Magnetization steps of spins 1/2 and 1 on a rhombic dodecahedron

Sites 1, 3, 5, 7, 9, 11, 13, 14 have spin s = 1; sites 2, 4, 6, 8, 10, 12 have spin s = 1/2. H = Σ J Sᵢ·Sⱼ over 24 bonds:
J = 1 on the path 1–2–…–13, 1–4, 1–6, 2–7, 2–13, 3–12, 4–11, 5–10, 6–9, 8–13, 8–14, 10–14, 12–14
Bound the lowest energy E(S) of each total spin. With M the total Sᶻ, which M are provably the ground state's in H − hM?

Bounds on E(S) are rounded outwards (lower ones down, upper ones up). Gaps, steps and percentages come from the printed numbers.

The polarized state has E(11) = 24×0.5 = 12. A magnon Σ uᵢS⁻ᵢ lowers this by ε if εuᵢ = Σⱼ J sⱼ(uᵢ − uⱼ). Here Σⱼ J sⱼ is 1.5 on {1,3,5,7,9,11,13,14} and 4 on {2,4,6,8,10,12}, which leads to ε(ε − 3/2)⁴(ε − 4)²(ε − 11/2)(ε² − (11/2)ε + 4)³ = 0. The largest ε is 5.5. With each spin split into 2s spins 1/2, magnons are bosons whose hard cores and SᶻSᶻ repulsion (J > 0) only raise the energy, so E(11 − k) ≥ 12 − 5.5k, and ε is the saturation field. A mode with this ε has u = 3 on {1,3,5,7,9,11,13,14} and −8 on {2,4,6,8,10,12}.

For S = 6, split H − (168/41)M into solvable pieces and their symmetry images, whose minima add up to a lower bound. S(A) sums the spins on the sites A, and a ⊗ b → c gives the sizes of two spins and of their sum. M′ is a piece's own M:
  (2/41) S₂·S(1,3,7) − (7/41)M′ is least at 1/2 ⊗ 3 → 5/2: (2/41)×(−2) − (7/41)×(5/2) = −43/82 [24 images]
  (35/82) S(1,3)·S(2,4) − (35/41)M′ is least at 2 ⊗ 1 → 1: (35/82)×(−3) − (35/41)×1 = −175/82 [12 images]
Bonds in several pieces get their full J: 2×35/82 + 3×2/41 = 1 on 1–2 (and bonds equivalent by symmetry). The pieces' fields total 3×35/41 + 9×7/41 = 168/41 on 1, 3, 5, 7, 9, 11, 13, 14; 4×35/41 + 4×7/41 = 168/41 on 2, 4, 6, 8, 10, 12. The sum is −24×43/82 − 12×175/82 = −1566/41, so at M = S, E(S) ≥ −1566/41 + (168/41)S.

A moment bound minimizes ⟨H⟩ requiring only ⟨O†O⟩ ≥ 0 for spin polynomials O of a given degree (at degree 3, scalars and vectors on connected sites), and that S² acts as S(S+1) in the moments used. From degree 2 it also uses two facts about a sector's lowest state: ⟨[H, Sᵢ·Sⱼ×Sₖ]⟩ = 0, and ⟨[O, [H, O]]⟩ ≥ 0 for O = Σ c Sᵢ·Sⱼ. At S = 6 the sizes are 7 (<0.1 s), 125 (0.1 s) and 531 (0.6 s) moments. Certified bounds on E(S), with the pieces retuned for each S:
S | multiplets | magnons ≥ | pieces ≥ | degree 1 ≥ | degree 2 ≥ | degree 3 ≥ | trial ≤
10 | 13 | 6.500 | 6.375 | −11.251 | 6.404 | 6.499 | 6.500
9 | 85 | 1.000 | 0.750 | −16.251 | 1.188 | 1.325 | 1.349
8 | 369 | −4.500 | −4.875 | −20.751 | −3.577 | −3.422 | −3.372
7 | 1185 | −10.000 | −9.429 | −24.751 | −7.849 | −7.699 | −7.640
6 | 2973 | −15.500 | −13.610 | −28.251 | −11.605 | −11.473 | −11.426
5 | 6001 | −21.000 | −15.000 | −28.147 | −14.747 | −14.727 | −14.722
4 | 9877 | −26.500 | −15.000 | −26.210 | −13.799 | −13.737 | −13.604
3 | 13,237 | −32.000 | −15.000 | −24.297 | −12.896 | −12.782 | −12.545
2 | 14,105 | −37.500 | −15.000 | −22.411 | −12.068 | −11.903 | −11.519
1 | 11,009 | −43.000 | −15.000 | −20.542 | −11.353 | −11.135 | −10.660
0 | 4181 | −48.500 | −15.000 | −18.134 | −10.825 | −10.490 | −10.098

Relative to the spectrum's width, about 12 + 14.722 = 26.722, the worst gaps to the trial energies are 144% for magnons (at S = 0), 18% for pieces (at S = 0), 66% for degree 1 (at S = 10), 2.7% for degree 2 (at S = 0) and 1.8% for degree 3 (at S = 1).

M = S is lowest wherever its trial energy − hS is below the lower bound − hS′ of every other spin S′. That proves these steps below saturation:
  M = 5 between h = 0 and −11.473 + 14.722 = 3.249
  M = 6 between h = −11.426 + 14.727 = 3.301 and −7.699 + 11.426 = 3.727
  M = 7 between h = −7.64 + 11.473 = 3.833 and −3.422 + 7.64 = 4.218
  M = 8 between h = −3.372 + 7.699 = 4.327 and 1.325 + 3.372 = 4.697
  M = 9 between h = 1.349 + 3.422 = 4.771 and 6.5 − 1.349 = 5.151
  M = 10 between h = 6.5 − 1.325 = 5.175 and 12 − 6.5 = 5.5
The widest of these, at 5/11 of the full M, spans 59% of the saturation field. With the upper and lower bounds swapped, the same test shows that S = 0, 1, 2, 3 and 4 are never lowest at any h ≥ 0. The graph is bipartite, so Lieb–Mattis gives S = 5 at h = 0 without any numerics.